A sum of squares for a cluster–Ising model on an infinite chain with bonds up to third neighbours

Each site has a spin ½ with Pauli matrices X, Y, Z, and a string is a product of these. H is the sum of h over all shifts of the site numbers. Enclose the ground-state energy per site, e₀, for
  (a) h = −3Z₁Z₂Z₃X₄Z₅Z₆Z₇ − 2Y₁Y₂ − 2Y₁Y₃ − 2Y₁Y₄
  (b) h = −Z₁Z₂Z₃X₄Z₅Z₆Z₇ − 3X₁X₂ − 3X₁X₃ − 3X₁X₄
  (c) h = −Z₁Z₂Z₃X₄Z₅Z₆Z₇ + 3X₁X₂ − 3X₁X₃ + 3X₁X₄

Bounds are rounded outwards (lower ones down, upper ones up). Percentages come from the rounded numbers as printed.

(a) Giving each term its own lowest eigenvalue, e₀ ≥ −9. The aim is to write the energy as a constant plus squares A†A, whose means cannot be negative. H is unchanged by shifts. Average the ground state over them, and write ≃ between operators that then have equal means. In A†A, two strings with real coefficients leave a cross term only if they commute, and a relative factor i reverses that. Take
  A₁ = 8 − 3Z₁Z₂Z₃X₄Z₅Z₆Z₇ − 2Y₅Y₈ − 3Y₆Y₈ − 4Y₇Y₈
    A₁² = 102 − 48Z₁Z₂Z₃X₄Z₅Z₆Z₇ − 32Y₅Y₈ − 48Y₆Y₈ − 64Y₇Y₈ + 12Y₅Y₆ + 16Y₅Y₇ + 24Y₆Y₇ ≃ 102 − 48Z₁Z₂Z₃X₄Z₅Z₆Z₇ − 32Y₁Y₄ − 32Y₁Y₃ − 28Y₁Y₂
Let W = A₁², and compare it with the energy term by term:
operator | coefficient in W | in 16h
Z₁Z₂Z₃X₄Z₅Z₆Z₇ | −48 | −48
Y₁Y₂ | −28 | −32
Y₁Y₃ | −32 | −32
Y₁Y₄ | −32 | −32
1 | 102 | 0
So 16h ≃ W − 102 − 4Y₁Y₂. As ⟨W⟩ ≥ 0 and no string's mean exceeds 1 in size, e₀ ≥ (−102 − 4)/16 = −53/8 = −6.625.

For an upper bound, take the uniform mixture with Y₁Y₃ = Y₁Y₄ = 1, repeated every two sites. Only products of the fixed strings have nonzero means, so ⟨Z₁Z₂Z₃X₄Z₅Z₆Z₇⟩ = ⟨Z₂Z₃Z₄X₅Z₆Z₇Z₈⟩ = 0, ⟨Y₁Y₂⟩ = ⟨Y₂Y₃⟩ = ⟨Y₂Y₄⟩ = ⟨Y₂Y₅⟩ = 1. The terms of h and of its shift by 1 give e₀ ≤ [−2 − 2 − 2 − 2 − 2 − 2]/2 = −6.

Hence −6.625 ≤ e₀ ≤ −6, a gap of 10% of the trial energy's depth below the spectrum's mean (at 0). A ring of 12 sites gives −6.192 (uncertified).

(b) Term by term, e₀ ≥ −10. Average as before. Take
  A₁ = 12 − Z₁Z₂Z₃X₄Z₅Z₆Z₇ − 3X₅X₈ − 4X₆X₈ − 5X₇X₈
    A₁² = 195 − 24Z₁Z₂Z₃X₄Z₅Z₆Z₇ − 72X₅X₈ − 96X₆X₈ − 120X₇X₈ + 24X₅X₆ + 30X₅X₇ + 40X₆X₇ ≃ 195 − 24Z₁Z₂Z₃X₄Z₅Z₆Z₇ − 72X₁X₄ − 66X₁X₃ − 56X₁X₂
Let W = A₁²:
operator | in W | in 24h
Z₁Z₂Z₃X₄Z₅Z₆Z₇ | −24 | −24
X₁X₂ | −56 | −72
X₁X₃ | −66 | −72
X₁X₄ | −72 | −72
1 | 195 | 0
So 24h ≃ W − 195 − 16X₁X₂ − 6X₁X₃. Thus e₀ ≥ (−195 − 16 − 6)/24 = −217/24 ≥ −9.0417.

For an upper bound, take the uniform mixture with X₁X₂ = X₂X₃ = 1, repeated every two sites. Then ⟨Z₁Z₂Z₃X₄Z₅Z₆Z₇⟩ = ⟨Z₂Z₃Z₄X₅Z₆Z₇Z₈⟩ = 0, ⟨X₁X₃⟩ = ⟨X₁X₄⟩ = ⟨X₂X₄⟩ = ⟨X₂X₅⟩ = 1. The terms of h and of its shift by 1 give e₀ ≤ [−3 − 3 − 3 − 3 − 3 − 3]/2 = −9.

Hence −9.0417 ≤ e₀ ≤ −9, a gap of 0.46% of the trial energy's depth below the spectrum's mean (at 0). A ring of 12 sites gives −9.009.

(c) Term by term, e₀ ≥ −10. Average as before. Take
  A₁ = 12 − Z₁Z₂Z₃X₄Z₅Z₆Z₇ + 3X₅X₈ − 4X₆X₈ + 5X₇X₈
    A₁² = 195 − 24Z₁Z₂Z₃X₄Z₅Z₆Z₇ + 72X₅X₈ − 96X₆X₈ + 120X₇X₈ − 24X₅X₆ + 30X₅X₇ − 40X₆X₇ ≃ 195 − 24Z₁Z₂Z₃X₄Z₅Z₆Z₇ + 72X₁X₄ − 66X₁X₃ + 56X₁X₂
Let W = A₁²:
operator | in W | in 24h
Z₁Z₂Z₃X₄Z₅Z₆Z₇ | −24 | −24
X₁X₂ | 56 | 72
X₁X₃ | −66 | −72
X₁X₄ | 72 | 72
1 | 195 | 0
So 24h ≃ W − 195 + 16X₁X₂ − 6X₁X₃. Thus e₀ ≥ (−195 − 16 − 6)/24 = −217/24 ≥ −9.0417.

For an upper bound, take the uniform mixture with X₁X₂ = X₂X₃ = −1, repeated every two sites. Then ⟨Z₁Z₂Z₃X₄Z₅Z₆Z₇⟩ = ⟨Z₂Z₃Z₄X₅Z₆Z₇Z₈⟩ = 0, ⟨X₁X₃⟩ = ⟨X₂X₄⟩ = 1, ⟨X₁X₄⟩ = ⟨X₂X₅⟩ = −1. The terms of h and of its shift by 1 give e₀ ≤ [3·(−1) − 3 + 3·(−1) + 3·(−1) − 3 + 3·(−1)]/2 = −9.

Hence −9.0417 ≤ e₀ ≤ −9, a gap of 0.46% of the trial energy's depth below the spectrum's mean (at 0). A ring of 12 sites gives −9.009.